Weighted Anderson clusters for the spin-(1, ½, 3/2) Heisenberg branched chain

Each cell n ∈ ℤ has spins aₙ, bₙ and cₙ of lengths 1, ½ and 3/2 (ħ = 1), and

H = Σₙ [aₙ·cₙ + cₙ·aₙ₊₁ + aₙ·bₙ].

Bound the ground-state energy per cell, e, by sharing each coupling among its copies in a finite cluster, equally and then optimally.

Gaps and percentage ranges come from the printed, rounded bounds, and the ranges are rounded outwards (lower ends down, upper ends up).

If the translates of K add up to H, then e is at least K's lowest level. All bounds are verified and rounded outwards. On the consecutive sites c₁, a₂, b₂, c₂, a₃ (written c₁…a₃), equal shares give

K = a₂·c₂ + (1/2) (c₁·a₂ + c₂·a₃) + a₂·b₂.

The lowest sectors of K begin at −3.905 for total spin ½ (10 multiplets), −4.6682 for 3/2 (15), −4.099 for 5/2 (14) and −3.030 for 7/2 (9). So e ≥ −4.669.

The lowest multiplet has ⟨c₁·a₂⟩ = −1.60 and ⟨c₂·a₃⟩ = −2.27. To first order, moving part of a positive coupling to a copy with a higher mean raises the level. Optimizing and rounding gives

K = a₂·c₂ + c₁·a₂ + a₂·b₂.

The lowest sectors of K begin at −3.5 for total spin ½, −4.5 for 3/2, −4.5 for 5/2 and −4.5 for 7/2. So e ≥ −4.5. These shares leave a₃ out altogether.

Matrix-product states of bond dimension χ give e ≤ −4.300 (χ = 2), −4.376 (χ = 4), −4.383 (χ = 8) and −4.384 (χ = 16 to 48). For 8 of the 15 clusters tried, picked by their results, the table has the lower bound with equal shares, that level's total spin, and the bound with optimized shares. A gap is the distance to −4.384 as a fraction of |e| ≈ 4.384.

cluster | spins | states | equal shares | total spin | gap | optimized | gap | time
c₁…c₂ | 4 | 96 | −4.5 | 5/2 | 2.6% | −4.5 | 2.6% | 0.01 s
a₁…b₂ | 5 | 144 | −5.096 | ½ | 16% | −5.096 | 16% | 0.01 s
b₁…c₂ | 5 | 192 | −4.5 | degenerate | 2.6% | −4.5 | 2.6% | 0.01 s
c₁…a₃ | 5 | 288 | −4.669 | 3/2 | 6.5% | −4.5 | 2.6% | 0.04 s
a₁…c₂ | 6 | 576 | −4.648 | 2 | 6.0% | −4.498 | 2.6% | 0.06 s
c₁…c₃ | 7 | 2304 | −4.446 | 7/2 | 1.4% | −4.438 | 1.2% | 0.09 s
c₁…a₄ | 8 | 6912 | −4.562 | 5/2 | 4.1% | −4.437 | 1.2% | 0.3 s
a₁…c₃ | 9 | 13824 | −4.545 | 3 | 3.7% | −4.435 | 1.2% | 0.5 s

So −4.435 ≤ e ≤ −4.384. The lower bound comes from the row a₁…c₃, whose shares are listed below. The cluster a₁…b₂, which cuts c₀·a₁ on the left and a₂·c₂ on the right, leaves an optimized gap of 0.712, which is 6.1 times the 0.116 of b₁…c₂, which cuts a₁·c₁, a₁·b₁ on the left and c₂·a₃ on the right. On c₁…c₃ optimizing gains 0.008. With the rest kept equal, reweighting aₙ·cₙ alone recovers 80% of the unrounded gain; cₙ·aₙ₊₁ alone, 80%; aₙ·bₙ alone, under 0.1% (separate gains need not add up).

On a₁…c₃, the rounded shares below, listed from left to right, prove e ≥ −4.435. At the optimum, some state of the lowest level gives all copies of a term one mean. The means are uncertified.

term | copies' means at equal shares | new shares | common mean at the optimum | trial state
aₙ·cₙ | −2.05, −1.65, −1.81 | 0.03, 0.56, 0.41 | −1.877 | −1.855
cₙ·aₙ₊₁ | −2.02, −2.02 | 0.47, 0.53 | −1.895 | −1.855
aₙ·bₙ | −0.84, −0.62, −0.60 | 0.02, 0.51, 0.47 | −0.662 | −0.675

The classical energy is −3.5, so fluctuations deepen it by 25.2 to 26.8%. Linear spin-wave theory gives −4.3587, above [−4.435, −4.384].

With coupling J on aₙ·bₙ, the cluster c₁…a₃ has these rounded best shares. The upper bounds use χ ≤ 16.

J | equal-share bound | shares of cₙ·aₙ₊₁ | e ≥ | e ≤
0.25 | −4.210 | 1, 0 | −4.095 | −3.957
0.5 | −4.336 | 1, 0 | −4.212 | −4.079
1.5 | −5.065 | 1, 0 | −4.848 | −4.746
2 | −5.496 | 1, 0 | −5.237 | −5.146